The first gap of a non-separable two-dimensional optical lattice, without searching the zone

An atom in the infinite continuum has H = −(∂x² + 2∂y²) + V, of period 2π in each coordinate, with

V = −0.6 C₁ − 0.6 C₂ − 0.2 C₃ + 0.1 C₄ − 0.1 C₅
C₁ = cos x
C₂ = cos y
C₃ = cos 2x
C₄ = cos x cos y
C₅ = cos 2x cos y

All quantities are dimensionless, and Eₙ(k) is the nth Bloch level. Bound Δ = min E₂(k) − max E₁(k).

Bounds are rounded outwards (lower ones down, upper ones up). Percentages and bounds on Δ come from the printed numbers.

First compare with separable potentials. For factors in [−1, 1], a product falls short of 1 by at most the sum of their shortfalls, and is at most the mean of their squares. Both bounds are exact at the origin:

−1 + cos x + cos y ≤ C₄ ≤ 1/2 + (1/4) cos 2x + (1/4) cos 2y
−1 + cos 2x + cos y ≤ C₅ ≤ 1/2 + (1/4) cos 4x + (1/4) cos 2y
V ≥ V₋ = −0.15 − 0.5 cos x − 0.2 cos 2x − 0.025 cos 4x − 0.5 cos y − 0.025 cos 2y
V ≤ V₊ = 0.15 − 0.6 cos x − 0.275 cos 2x − 0.7 cos y + 0.025 cos 2y

Their bands are sums of one-dimensional bands, whose edges are periodic or antiperiodic levels. Leaving out the constants:

axis | V₋: band 1 starts above | V₋: band 2 starts above | V₊: band 1 ends below
x | −0.134 | 0.484 | −0.136
y | −0.062 | 0.734 | 0.124

So E₁ ≤ 0.15 − 0.136 + 0.124 = 0.138 and, exciting along x, E₂ ≥ −0.15 + 0.484 − 0.062 = 0.272. That proves Δ ≥ 0.134.

Next put walls at x, y = ±π. Every Bloch state is allowed by free (Neumann) walls, and every state within hard (Dirichlet) walls obeys any Bloch condition. So at all k, E₂ is at least the second free level N₂, and E₁ at most the first hard level D₁. The box's states separate by parity. Term by term V ≥ −(0.6×1 + 0.6×1 + 0.2×1 + 0.1×1 + 0.1×1) = −1.6, and subdividing the cell proves V ≥ v = −1.41.

The factor cosⁿ(x/2) vanishes on the walls, and has ⟨−∂x²⟩ = n²/(8n − 4) and ⟨cos hx⟩ = n!²/[(n − h)!(n + h)!]. The product with n = 2 and 1 has kinetic energy 1/3 + 1/2, and ⟨C₁⟩ = 2/3, ⟨C₂⟩ = 1/2, ⟨C₃⟩ = 1/6, ⟨C₄⟩ = 1/3 and ⟨C₅⟩ = 1/12. So D₁ ≤ 0.125, which with the bound from V₋ gives Δ ≥ 0.147.

N₂ is the least of the second all-even free level and the other parities' lowest ones. To see how one is bounded, take the lowest that is odd only in x.

function | kinetic energy t | mean square
f₁ = sin(x/2) | 0.25 | 1/2
f₂ = sin(3x/2) | 2.25 | 1/2
f₃ = sin(x/2) cos y | 2.25 | 1/4
f₄ = sin(3x/2) cos y | 4.25 | 1/4
f₅ = sin(5x/2) | 6.25 | 1/2
f₆ = sin(5x/2) cos y | 8.25 | 1/4
f₇ = sin(x/2) cos 2y | 8.25 | 1/4
f₈ = sin(3x/2) cos 2y | 10.25 | 1/4
f₉ = sin(5x/2) cos 2y | 14.25 | 1/4

C₁f₁ = −(1/2) f₁ + (1/2) f₂
C₂f₁ = f₃
C₃f₁ = −(1/2) f₂ + (1/2) f₅
C₄f₁ = −(1/2) f₃ + (1/2) f₄
C₅f₁ = −(1/2) f₄ + (1/2) f₆
Vf₁ = 0.3 f₁ − 0.2 f₂ − 0.65 f₃ + 0.1 f₄ − 0.1 f₅ − 0.05 f₆
C₁f₃ = −(1/2) f₃ + (1/2) f₄
C₂f₃ = (1/2) f₁ + (1/2) f₇
C₃f₃ = −(1/2) f₄ + (1/2) f₆
C₄f₃ = −(1/4) f₁ + (1/4) f₂ − (1/4) f₇ + (1/4) f₈
C₅f₃ = −(1/4) f₂ + (1/4) f₅ − (1/4) f₈ + (1/4) f₉
Vf₃ = −0.325 f₁ + 0.05 f₂ + 0.3 f₃ − 0.2 f₄ − 0.025 f₅ − 0.1 f₆ − 0.325 f₇ + 0.05 f₈ − 0.025 f₉

Orthogonal to f₁ and f₃, H ≥ t + v ≥ 2.25 − 1.41 = 0.84. So E = 0.37 is a lower bound if the Schur complement of H − E on f₁ and f₃ is nonnegative. Each other function lowers that by at most the product of its couplings over t + v − E, which leaves 1/2 × [[a, b], [b, c]], with
a = 0.18 − 0.04/0.47 − 0.005/2.47 − 0.01/4.47 − 0.00125/6.47 ≥ 0.09
c = 1.09 − 0.0025/0.47 − 0.02/2.47 − 0.000625/4.47 − 0.0578125/6.47 − 0.00125/8.47 − 0.0003125/12.47 ≥ 1.067
|b| = |−0.325 + 0.01/0.47 + 0.01/2.47 − 0.0025/4.47 − 0.0025/6.47| ≤ 0.301
As a > 0 and ac ≥ b², this level is at least 0.37. That is above the 0.272 from V₋.

In large bases of sines and cosines, Ritz's method and a Schur complement, with V ≥ −1.41 on the omitted functions, give:

walls | first function | its energy | lowest level | second level
free | 1 | 0 | [−0.261, −0.260] | [0.937, 0.938]
free | sin(y/2) | 0.8 | [0.577, 0.578] | –
free | sin(x/2) | 0.55 | [0.42720, 0.42721] | –
free | sin(x/2) sin(y/2) | 1.375 | [1.309, 1.310] | –
hard | cos(x/2) cos(y/2) | 0.175 | [0.08419, 0.08420] | –

So N₂ ≥ 0.42720, from the sin(x/2) level, D₁ ≤ 0.08420, and Δ ≥ 0.34300. Conversely, E₂ ≤ 0.42721 at k = (1/2, 0) and E₁ ≥ 0.08419 at (1/2, 1/2), so Δ ≤ 0.34302. Reflected in the walls, a box's states are Bloch states, and here the walls lose nothing within the precision. Smaller bases, with at least one function for each level, fall short of that upper bound on Δ as follows.

kinetic energy up to | free functions | N₂ ≥ | D₁ ≤ | Δ ≥ | relative shortfall | time
1 | 5 | −0.15 | 0.18 | −0.33 | 196% | 17 ms
2.5 | 9 | 0.426 | 0.176 | 0.250 | 27% | 44 ms
5 | 16 | 0.4261 | 0.0899 | 0.3362 | 2.0% | 40 ms
10 | 28 | 0.42720 | 0.08443 | 0.34277 | 0.073% | 48 ms
20 | 51 | 0.42720 | 0.08420 | 0.34300 | 0.0058% | 30 ms

Moving one pair of walls to 0 and 2π gives N₂ ≥ −0.196 and D₁ ≤ 0.685 for x; N₂ ≥ 0.016 and D₁ ≤ 0.635 for y. Each of these fails to separate the bands.